Barta's bound for the XXZ model on a triangular cupola

For 9 spins 1/2, H = Σ (−SᵢˣSⱼˣ − SᵢʸSⱼʸ + 0.5 SᵢᶻSⱼᶻ) over 15 bonds: 1–2, 1–6, 1–7, 2–3, 2–7, 3–4, 3–8, 4–5, 4–8, 5–6, 5–9, 6–9, 7–8, 7–9, 8–9. Bound the lowest energy E with total Sᶻ = 1/2, and the step from E to the lowest energy with Sᶻ = 3/2.

Bounds are rounded outwards (lower ones down, upper ones up) unless marked “about”, and the stars' minima are rounded down. Errors and the step's range come from the printed bounds.

Every exchange element is −1/2, though the graph has odd loops, so E ≥ min Hψ/ψ for any ψ > 0 on the 126 configurations with 4 spins down. If a counts antiparallel bonds, ψ = 1 has Hψ/ψ = 1.875 − 0.75a. As a is at most 11 and averages 15×2×4×5/(9×8) = 25/3, −6.375 ≤ E ≤ −4.375.

Take ψ = tᵃ with t = 1.19. Exchanging an antiparallel bond's spins adds −½t^(the change in a) to the diagonal energy. The worst configuration at each a:
a | configurations | down spins of the worst | Hψ/ψ
11 | 12 | {1,3,5,7} | −0.875 − ½(3 + 2t⁻¹ + 4t⁻² + t⁻³ + t⁻⁴) ≥ −5.174
10 | 21 | {1,5,7,8} | −0.625 − ½(2t + 3 + t⁻¹ + 3t⁻² + t⁻³) ≥ −5.092
9 | 30 | {1,4,5,7} | −0.375 − ½(t² + 2t + 5 + t⁻¹) ≥ −5.194
8 | 24 | {1,4,7,8} | −0.125 − ½(4t² + 2t + 2) ≥ −5.148
7 | 18 | {1,7,8,9} | 0.125 − ½(4t³ + t + 2) ≥ −4.841
6 | 15 | {2,3,4,5} | 0.375 − ½(4t³ + 2t²) ≥ −4.412
5 | 6 | {1,2,3,7} | 0.625 − ½(2t⁴ + 2t² + t) ≥ −3.392
So E ≥ −5.194. Raising t worsens the row a = 9, and lowering it a = 11. Numerically, those values of a hold 25% and 25% of the true state's weight.

For comparison, a star of d bonds with Sᶻ = m has its lowest level at −Δ/4 − ½√((d+1)²/4 + (Δ² − 1)m²) if |m| ≤ (d − 1)/2, where Δ = 0.5 is the zz coupling. Its polarized states, at Δd/4, lie higher. H is half the sum of the stars of 3 and 4 bonds around every site, with the minima −0.125 − 4/4 and −0.125 − ½√(2.5² − 0.75×0.5²), so E ≥ ½(−6×1.125 − 3×1.357) = −5.4105.

The eigenvector certifies −4.84416 ≤ E ≤ −4.84415. Barta's and Rayleigh's bounds, each optimized, with parameters counted after symmetry and errors relative to that upper end:
  tᵃ (1 parameter): −5.188 (7.1%) and −4.821 (0.48%)
  a factor per bond and site (5 parameters): −5.089 (5.1%) and −4.831 (0.27%)
  + pairs at distance 2 (7 parameters): −4.899 (1.1%) and −4.8430 (0.024%)
  + all pairs (7 parameters): −4.899 (1.1%) and −4.8430 (0.024%)
Rayleigh's best t is about 1.260, and at its unrounded value Barta's bound is about −5.6.

With 3 spins down, such functions give [−4.306, −4.1512]. So by them alone the step lies between −4.306 + 4.843 = 0.537 and −4.1512 + 4.899 = 0.7478. That sector's eigenvector certifies [−4.15531, −4.15530], and the two eigenvectors narrow the difference to [0.68884, 0.68886].